Intermediate Hamiltonians for the Hellmann pseudopotential in two dimensions

In the continuum in two dimensions, H = −½∇² + V(r) in atomic units, with V(r) = −1/r + 0.5e^(−0.1r)/r. Bound the lowest level E with m = 0 and with |m| = 1, by splitting off a solvable Coulomb Hamiltonian H₀ and projecting the rest on N functions. Errors, in brackets, are relative to the binding energy.

Bounds are rounded outwards (lower ones down, upper ones up), and the Sturmians' κ and Z in the safe direction. Errors come from the printed numbers.

Write H = H₀ + W with W > 0. By Cauchy–Schwarz, W ≥ Σ|i⟩(B⁻¹)ᵢⱼ⟨j| for any N functions, where Bᵢⱼ = ⟨i|1/W|j⟩. Bazley takes H₀'s lowest eigenstates, so the levels are bounded below by those of an N×N matrix, but capped at the first level of H₀ that is left out. Ritz's upper bound uses ⟨i|W|j⟩ in place of B⁻¹. Integrals and eigenvalues are enclosed in interval arithmetic, and errors are measured from the middle of a validated node count's interval. The tables give that matrix's lowest eigenvalue, the cap, and the resulting bounds.

For m = 0, −0.547622761 < E < −0.547622760, and the next level is between −0.09235 and −0.09234. The base potential −1.05/r leaves W = 0.05/r + 0.5e^(−0.1r)/r. H₀'s levels begin −2.205, −0.245 and −0.0882, and its first two reduced radial functions are √r e^(−21r/10) and (1 − 7r/5)√r e^(−7r/10). In the first, ⟨1/W⟩ ≈ 0.924266, whose inverse 1.08194 replaces ⟨W⟩ = 9723/4300 ≈ 2.26116. For N = 2, with normalized functions, B ≈ [[0.924266, −0.340987], [−0.340987, 8.71070]] and B⁻¹ ≈ [[1.09779, 0.0429740], [0.0429740, 0.116484]].
N | matrix's lowest | cap | lower | Ritz | lower, next level
1 | −1.1231 | −0.245 | −1.124 (105%) | 0.057 (110%) | −0.245 (165%)
2 | −1.1091 | −0.0882 | −1.110 (103%) | −0.323 (41%) | −0.1267 (37%)
3 | −1.1065 | −0.045 | −1.107 (102%) | −0.333 (39%) | −0.1225 (33%)
4 | −1.1055 | −49/1800 | −1.106 (102%) | −0.336 (39%) | −0.1215 (32%)
6 | −1.1048 | −441/33800 | −1.105 (102%) | −0.338 (38%) | −0.1209 (31%)

Bound Coulomb states are not complete, but the Sturmians Sₙ, which are √r e^(−κr) times Laguerre polynomials orthonormal in the weight 1/r, are. With a base −Z/r, they make H₀ + ½κ² diagonal, with entries κ(n + 0.5) − Z for n = 0, 1, …. Projecting W on Sₙ/r then proves E ≥ −½κ² if that diagonal plus B⁻¹ is positive, and no omitted entry is negative. Any Z ≥ 1 keeps W positive, and Z is taken about as large as the omitted entries allow. The Ritz column uses its own κ, at which −½κ² is its result, with a safety margin of 0.00002%. For N = 1, κ = 1.0465487 and Z = 1.56 give the entries −1.03672565 and 0.00982305, and B⁻¹ ≈ 1.0367256535 lifts the first to 3.5×10⁻⁹. For N = 2, κ = 1.046539798 and Z = 2.6 give the entries −2.076730101, −1.030190303 and 0.016349495. Then B ≈ [[0.48147100705, −0.0051438145317], [−0.0051438145317, 0.49148501300]], and the sum [[0.0004704164, 0.02173969], [0.02173969, 1.004687]] has determinant 7.1×10⁻⁹.
N | κ | Z | lower | Sturmian Ritz | time
1 | 1.0465487 | 1.56 | −0.5476321 (0.0017%) | −0.54667 (0.17%) | 50 ms
2 | 1.046539798 | 2.6 | −0.547622775 (2.6×10⁻⁶%) | −0.54762264 (0.000022%) | 0.2 s
From below, one Sturmian beats the best result with six bound states.

For |m| = 1, −0.094016165 < E < −0.094016164, and the next level is between −0.04617 and −0.04616. With the base −1.05/r, H₀'s levels begin −0.245, −0.0882 and −0.045, and its first two reduced radial functions are r^(3/2) e^(−7r/10) and (1 − 7r/25)r^(3/2) e^(−21r/50). In the first, ⟨1/W⟩ ≈ 7.20667, whose inverse 0.138760 replaces ⟨W⟩ = 43141/202500 ≈ 0.213042. For N = 2, with normalized functions, B ≈ [[7.20667, −4.05994], [−4.05994, 37.2241]] and B⁻¹ ≈ [[0.147845, 0.0161250], [0.0161250, 0.0286230]].
N | matrix's lowest | cap | lower | Ritz | lower, next level
1 | −0.10624 | −0.0882 | −0.1063 (13%) | −0.0319 (66%) | −0.0882 (91%)
2 | −0.10313 | −0.045 | −0.1032 (9.8%) | −0.0894 (4.9%) | −0.0537 (16%)
3 | −0.102503 | −49/1800 | −0.1026 (9.1%) | −0.0901 (4.2%) | −0.0512 (11%)
4 | −0.10223 | −441/24200 | −0.1023 (8.8%) | −0.0904 (3.8%) | −0.0507 (9.8%)
6 | −0.10200 | −0.0098 | −0.1020 (8.5%) | −0.0906 (3.6%) | −0.0503 (9.0%)

The deeper base −3.2/r, tuned for N = 6, has the levels −512/225, −0.8192 and −512/1225. In its lowest state, ⟨1/W⟩ ≈ 0.3544272, whose inverse 2.82145 replaces ⟨W⟩ = 213133376/56202275 ≈ 3.79226. For N = 2, with normalized functions, B ≈ [[0.35442723, −0.13432500], [−0.13432500, 1.0975643]] and B⁻¹ ≈ [[2.958686, 0.3620976], [0.3620976, 0.9554235]].
N | matrix's lowest | cap | lower | Ritz | lower, next level
1 | 0.5459 | −0.8192 | −0.820 (772%) | 1.52 (1720%) | −0.820 (1680%)
2 | −0.04408 | −512/1225 | −0.418 (345%) | −0.0149 (84%) | −0.418 (805%)
3 | −0.09140 | −512/2025 | −0.253 (169%) | −0.0881 (6.3%) | −0.253 (448%)
4 | −0.094399 | −512/3025 | −0.1693 (80%) | −0.09356 (0.49%) | −0.170 (268%)
6 | −0.094434 | −512/5625 | −0.09444 (0.45%) | −0.09364 (0.40%) | −0.0911 (97%)
The cap sets the lower bound on E at N = 1, 2, 3 and 4.

With Sturmians, the entries are κ(n + 1.5) − Z. For N = 1, κ = 0.43372 and Z = 1.08 give the entries −0.42942 and 0.0043, and B⁻¹ ≈ 0.4294216 lifts the first to 1.6×10⁻⁶. For N = 2, κ = 0.4336274 and Z = 1.51 give the entries −0.8595589, −0.4259315 and 0.0076959. Then B ≈ [[1.155722634, −0.09152529921], [−0.09152529921, 1.254887348]], and the sum [[0.010727346, 0.063474390], [0.063474390, 0.37558229]] has determinant 3.0×10⁻⁹.
N | κ | Z | lower | Sturmian Ritz | time
1 | 0.43372 | 1.08 | −0.094057 (0.043%) | −0.0913 (2.9%) | 50 ms
2 | 0.4336274 | 1.51 | −0.09401637 (0.00022%) | −0.0940079 (0.0088%) | 0.1 s
From below, one Sturmian beats the best result with six bound states.